Delsarte–Yudin bounds for 63 axes on ℝP² with the exponential repulsion exp(−6r)

N = 63 undirected axes in ℝ³ act as classical particles. Two at an angle θ have the distance r = sin θ. The energy E sums exp(−6r) over all 1953 pairs, and E₀ is its minimum.

Bounds are rounded outwards (lower ones down, upper ones up). Gaps come from the printed bounds, and shares of the gap are rounded so that they add up.

Write exp(−6r) as f(t), with t = cos²θ. The zonal polynomials of ℝP² are P₁ = (3t − 1)/2, P₂ = (35t² − 30t + 3)/8, P₃ = (231t³ − 315t² + 105t − 5)/16, P₄ = (6435t⁴ − 12012t³ + 6930t² − 1260t + 35)/128, P₅ = (46189t⁵ − 109395t⁴ + 90090t³ − 30030t² + 3465t − 63)/256, P₆ = (676039t⁶ − 1939938t⁵ + 2078505t⁴ − 1021020t³ + 225225t² − 18018t + 231)/1024, … By the addition theorem, each structure factor S_k = 1 + (2/63) Σ_pairs P_k(t) is a sum of squares. For h = Σ c_k P_k,
E = 1984.5 c₀ − 31.5 h(1) + Σ_pairs (f − h) + 31.5 Σ_(k≥1) c_k S_k,
so E₀ ≥ 1984.5 c₀ − 31.5 h(1) if h ≤ f and c₁, c₂, … ≥ 0.

Where should h touch f? The uniform moments are ⟨t^j⟩ = 1/3, 1/5, 1/7, 1/9, 1/11, 1/13, 1/15, 1/17, 1/19, … If S₁ to S_m vanished, a particle's 62 partners would have Σ t^j = 63⟨t^j⟩ − 1 = 20, 58/5, 8, 6, 52/11, 50/13, 16/5, 46/17, 44/19, … up to j = m. Rule m, the Gauss or Radau quadrature for these sums, puts w partners at each root t of a polynomial. As f's derivatives are nonnegative, its Hermite interpolant there is an h ≤ f. Each has c_k ≥ 0, and proves E₀ ≥ 31.5 Σ w f. The last column is the rule's own 1 + Σ w P_(m+1)(t), which no real configuration can make negative. All entries are calculated from the unrounded t and w.
m | polynomial | t (w) | f(t) | lower bound | S_(m+1)
1 | 31t − 10 | 10/31 (62) | 0.007167 | 13.9 | −23
2 | t(50t − 29) | 0 (27.52), 0.580 (34.48) | 0.002479, 0.02048 | 24.3 | −18
3 | 665t² − 550t + 53 | 0.111 (40.33), 0.716 (21.67) | 0.003496, 0.04080 | 32.2 | −15
4 | t(159t² − 170t + 35) | 0 (17.55), 0.278 (29.56), 0.791 (14.89) | 0.002479, 0.006115, 0.06431 | 37.21 | −13
5 | 264t³ − 345t² + 110t − 5 | 0.054 (28.8), 0.418 (22.25), 0.835 (10.95) | 0.002924, 0.01026, 0.08738 | 39.99 | −11
6 | t(143t³ − 220t² + 95t − 10) | 0 (12.8), 0.156 (23.4), 0.521 (17.24), 0.862 (8.55) | 0.002479, 0.004034, 0.01573, 0.1073 | 41.43 | −9.2
7 | 3575t⁴ − 6292t³ + 3410t² − 580t + 15 | 0.031 (22.04), 0.257 (19.12), 0.594 (13.75), 0.877 (7.09) | 0.002725, 0.005679, 0.02186, 0.1224 | 42.122 | −6.9
8 | t(36465t⁴ − 71500t³ + 46046t² − 10780t + 665) | 0 (9.86), 0.095 (18.69), 0.340 (15.77), 0.641 (11.39), 0.886 (6.29) | 0.002479, 0.003315, 0.007644, 0.02739, 0.1314 | 42.392 | −3.8
9 | 46189t⁵ − 97240t⁴ + 70070t³ − 20020t² + 1925t − 28 | 0.018 (16.62), 0.152 (15.62), 0.388 (13.5), 0.660 (10.24), 0.888 (6.02) | 0.002613, 0.003984, 0.009137, 0.03024, 0.1345 | 42.4570 | 2.0
At m = 10, the rule has a root outside (0, 1). Rule 9 has S₁₁ = 12, S₁₂ = −6.1, S₁₃ = 0.46, S₁₄ = 0.17, S₁₅ = 0.50.

For an explicit h of degree 5, round the nodes to 0.05, 0.05, 0.4, 0.4, 0.85, 0.85 (doubled where h is tangent). Calculated unrounded and shown to 5 decimals, f's divided differences are
order 0: 0.00289, 0.00289, 0.00958, 0.00958, 0.0979, 0.0979
order 1: 0.00888, 0.01914, 0.03712, 0.19626, 0.75834
order 2: 0.02931, 0.05137, 0.35364, 1.24908
order 3: 0.06303, 0.37783, 1.98986
order 4: 0.39351, 2.01503
order 5: 2.0269
h = 0.00289 + 0.00888(t − 0.05) + 0.02931(t − 0.05)² + 0.06303(t − 0.05)²(t − 0.4) + 0.39351(t − 0.05)²(t − 0.4)² + 2.0269(t − 0.05)²(t − 0.4)²(t − 0.85)
= 0.00192 + 0.03337t − 0.36105t² + 1.75097t³ − 3.15356t⁴ + 2.0269t⁵
= 0.02484 + 0.08426 P₁ + 0.08505 P₂ + 0.06039 P₃ + 0.03276 P₄ + 0.01123 P₅.
Here f − h = (t − 0.05)²(t − 0.4)²(t − 0.85)² f⁽⁶⁾(ξ)/720 ≥ 0, h(1) = 0.2985 and E₀ ≥ 39.8.

Rule 9 violates S₁₂ ≥ 0. Linear programs go further, with h ≤ f proved in interval arithmetic.
degree | k > 9 held at S_k ≈ 0 | nearest shells t (w) with w ≥ 0.01, uncertified | lower bound | next S_k ≤ −0.002 (k ≤ 28) | seconds
12 | 12 | 0.397 (12.85), 0.662 (10.06), 0.888 (5.99) | 42.4614 | S₁₃ = −6.1 | 0.05
13 | 12, 13 | 0.421 (10.66), 0.667 (9.7), 0.889 (5.95) | 42.4674 | S₁₄ = −5.8 | 0.05
14 | 12, 13, 14 | 0.481 (6.16), 0.674 (8.97), 0.889 (5.9) | 42.4738 | S₁₅ = −5.0 | 0.05
15 | 12, 13, 14, 15 | 0.552 (4.82), 0.685 (7.6), 0.89 (5.85) | 42.4794 | S₁₆ = −3.9 | 0.04
28 | 12, 13, 14, 15, 16, 17, 20, 23, 24, 25, 26 | 0.614 (6.35), 0.707 (4.67), 0.89 (5.79) | 42.4844 | – | 0.1

The best of 1000 numerical descents has, numerically, the point group C2h and 34 kinds of site, with t from 1×10⁻⁷ to 0.907. Its verified energy gives 42.4844 ≤ E₀ ≤ 42.5309. Random positions average 60.42, so the correlation energy (the amount that the upper bound saves) is 17.89. Relative to the correlation energy, the gap is 160% at degree 1, 102% at 2, 58% at 3, 30% at 4, 14% at 5, 6.2% at 6, 2.3% at 7, 0.78% at 8, 0.41% at 9, 0.39% at 12, 0.35% at 13, 0.32% at 14, 0.29% at 15 and 0.26% at 28.

Of the remaining gap of 0.0465, Σ (f − h) supplies 47.0% (all shares are uncertified, and from unrounded values). Here the trial's pairs are assigned to the relaxed optimum's nearest shell in t, for the first 7 of 11:
r | partners, relaxed | partners, trial | share of gap
0.332 | 5.79 | 5.94 | 43.2%
0.541 | 4.67 | 3.81 | 3.0%
0.621 | 6.35 | 7.3 | 0.6%
0.765 | 7.79 | 5.71 | 0.2%
0.827 | 4.61 | 6.54 | under 0.1%
0.855 | 3.13 | 3.49 | under 0.1%
0.919 | 8.23 | 5.84 | under 0.1%
The S_k supply 53.0%, with 23.3% from those that the next table leaves out. Forbidding P_k at degree 28 adds the last column to the relative gap. A 0 means zero within the solvers' tolerance.
k | c_k | relaxed S_k | trial S_k | share of gap | loss
1 | 0.0972 | 0 | 2.1×10⁻⁶ | under 0.1% | 202%
2 | 0.103 | 0 | 0.00022 | 1.5% | 143%
7 | 0.00869 | 0 | 0.0055 | 3.3% | 4.7%
8 | 0.00333 | 0 | 0.031 | 7.0% | 1.7%
9 | 0.000814 | 0 | 0.20 | 10.9% | 0.38%
10 | 0 | 4.6 | 5.2 | 0% | 0
11 | 0 | 4.4 | 2.6 | 0% | 0
12 | 0.000217 | 0 | 0.48 | 7.0% | 0.094%

No slack term can exceed the gap, so a ground state has every r ≥ 0.17 (by interval bounds on the last f − h; the trial's least is 0.304) and S₁ ≤ 0.0465/(31.5c₁) ≤ 0.016.